Rydberg blockade on a 17-site patch of the kagome lattice, at detuning Δ = 2

17 atoms sit on a triangular grid of spacing 1 (dots are empty):
   1   .   .
 .   2   3   4
   .   5   .
 6   7   8   .
   9   .   .
10  11  12   .
   .  13   .
 .  14  15  16
  17   .   .
A radius of 1.9 blockades 37 pairs. No such pair may be doubly excited. In units of half the Rabi frequency, H = −Σ σˣᵢ − Δk on the allowed configurations, where k counts excited atoms and Δ = 2. Bound the lowest energy E₀.

Bounds, including those on Hψ/ψ, ⟨k⟩ and the cliques' levels, are rounded outwards (lower ones down, upper ones up) unless marked ≈. Widths come from the printed bounds.

Keeping the blockade only inside the cliques {1,2,3}, {4}, {5,7,8}, {6,9,10}, {11,12,13}, {14,15,17}, {16} enlarges the space, which can only lower the energy. Each clique is then a superatom whose drive grows as √size, with lowest level −(2 + √(4 + 4×3))/2 = −3 and −(2 + √(4 + 4×1))/2 > −2.415, so E₀ ≥ −5×3 − 2×2.415 = −19.83.

Off-diagonal elements are ≤ 0, so E₀ ≥ min Hψ/ψ for any ψ > 0 (Barta). The N(k) configurations with k excitations leave at most F(k) atoms free to be excited. Take ψ = 1.17ᵏ. Then Hψ/ψ (last column) is lowest for an excited set that leaves the most free:
k | N | such a set | its free atoms | F | −k/1.17 − 2k − 1.17F ≥
0 | 1 | {} | {1…17} | 17 | −19.89
1 | 17 | {1} | {4…17} | 14 | −19.24
2 | 99 | {1,4} | {6…17} | 12 | −19.75
3 | 247 | {1,4,16} | {6…12,14,17} | 9 | −19.1
4 | 287 | {1,4,16,17} | {6…12} | 7 | −19.61
5 | 167 | {1,4,6,8,11} | {15,16,17} | 3 | −17.79
6 | 46 | {1,4,7,10,12,16} | {14,17} | 2 | −19.47
7 | 4 | {1,4,6,8,11,16,17} | {} | 0 | −19.99
So this ψ gives E₀ ≥ −19.99. From above, ψ = 2.5ᵏ weights the rows by N×6.25ᵏ, mostly k = 4 (6.9%), k = 5 (25.2%), k = 6 (43.3%) and k = 7 (23.6%). The unrounded weights give ⟨k⟩ ≥ 5.814, so E₀ ≤ −(2 + 2/2.5)⟨k⟩ ≤ −16.27.

Now let ψ be any function of k. Barta gives E₀ ≥ −18.99 if every ratio r(k) = ψ(k+1)/ψ(k) has F(k)r(k) ≤ 18.99 − 2k − k/r(k−1). Rounding each down:
  r(0) = 18.99/17 → 1.117
  r(1) = (18.99 − 2 − 1/1.117)/14 → 1.149
  r(2) = (18.99 − 4 − 2/1.149)/12 → 1.104
  r(3) = (18.99 − 6 − 3/1.104)/9 → 1.141
  r(4) = (18.99 − 8 − 4/1.141)/7 → 1.069
  r(5) = (18.99 − 10 − 5/1.069)/3 → 1.437
  r(6) = (18.99 − 12 − 6/1.437)/2 → 1.407
and finally 18.99 − 14 − 7/1.407 ≈ 0.015 ≥ 0. This is a tridiagonal eigenproblem with squared off-diagonals (k+1)F(k) = 17, 28, 36, 36, 35, 18, 14. Rayleigh's upper bound replaces F(k) by its mean (k+1)N(k+1)/N(k), giving 17, 2²×99/17 ≈ 23.3, 3²×247/99 ≈ 22.5, 4²×287/247 ≈ 18.6, 5²×167/287 ≈ 14.5, 6²×46/167 ≈ 9.92, 7²×4/46 ≈ 4.26.

Or each excited atom brings its own factor:
atoms | neighbours | factor | true occupation ≈
1, 17 | 1: {2,3} | 1.36 | 0.62
4, 16 | 4: {3,5} | 1.86 | 0.84
2, 14 | 2: {1,3,5,7} | 1.33 | 0.19
6, 10 | 6: {5,7,9,10} | 1.32 | 0.42
3, 15 | 3: {1,2,4,5,8} | 0.31 | 0.002
8, 12 | 8: {3,5,7,9,12} | 1.32 | 0.42
5, 13 | 5: {2,3,4,6,7,8} | 0.41 | 0.002
7, 11 | 7: {2,5,6,8,9,11} | 1.32 | 0.40
9 | 9: {6,7,8,10,11,12} | 0.4 | 0.0004
Of the 868 configurations, none is worse than the first of these three:
  {1,4,16,17} excited, {6…12} free: −8 − 2/1.36 − 2/1.86 − 6×1.32 − 0.4 ≥ −18.866
  {1,4} excited, {6…17} free: −4 − 1/1.36 − 1/1.86 − 6×1.32 − 0.4 − 0.41 − 1.33 − 0.31 − 1.86 − 1.36 ≥ −18.863
  none excited, all free: −2×1.36 − 2×1.33 − 2×0.31 − 2×1.86 − 2×0.41 − 6×1.32 − 0.4 ≥ −18.860
So E₀ ≥ −18.866, against −19.99 with one factor.

Barta's and Rayleigh's bounds, each optimized separately, with parameters counted after symmetry and widths relative to the 3.2967 that driving provably gains below −14:
  ψ(k), from the two tridiagonal eigenvalues (7 parameters): [−18.9864, −16.3376], 80%
  a factor per excited atom (9 parameters): [−18.8392, −17.0508], 54%
  × a function of k (15 parameters): [−18.3690, −17.0605], 40%
  × a factor per free atom (22 parameters, 0.1 s): [−17.5850, −17.2665], 9.7%
  × pair factors at distance 2 in the blockade graph (44 parameters, 0.3 s): [−17.4133, −17.2805], 4.0%
  eigenvector (all 868 configurations): [−17.2968, −17.2967]

With 44 parameters, the ψ found by minimizing ⟨H⟩ has min Hψ/ψ ≈ −24.64, while Barta's best ψ has ⟨H⟩ ≈ −17.20.

Elsewhere ψ(k) gives [−3.70, −3.38] at Δ = −4, [−10.51, −8.18] at Δ = 0 and [−140.70, −140.21] at Δ = 20. For large Δ the ends approach −7Δ − 14/Δ and −7Δ − 4.26/Δ.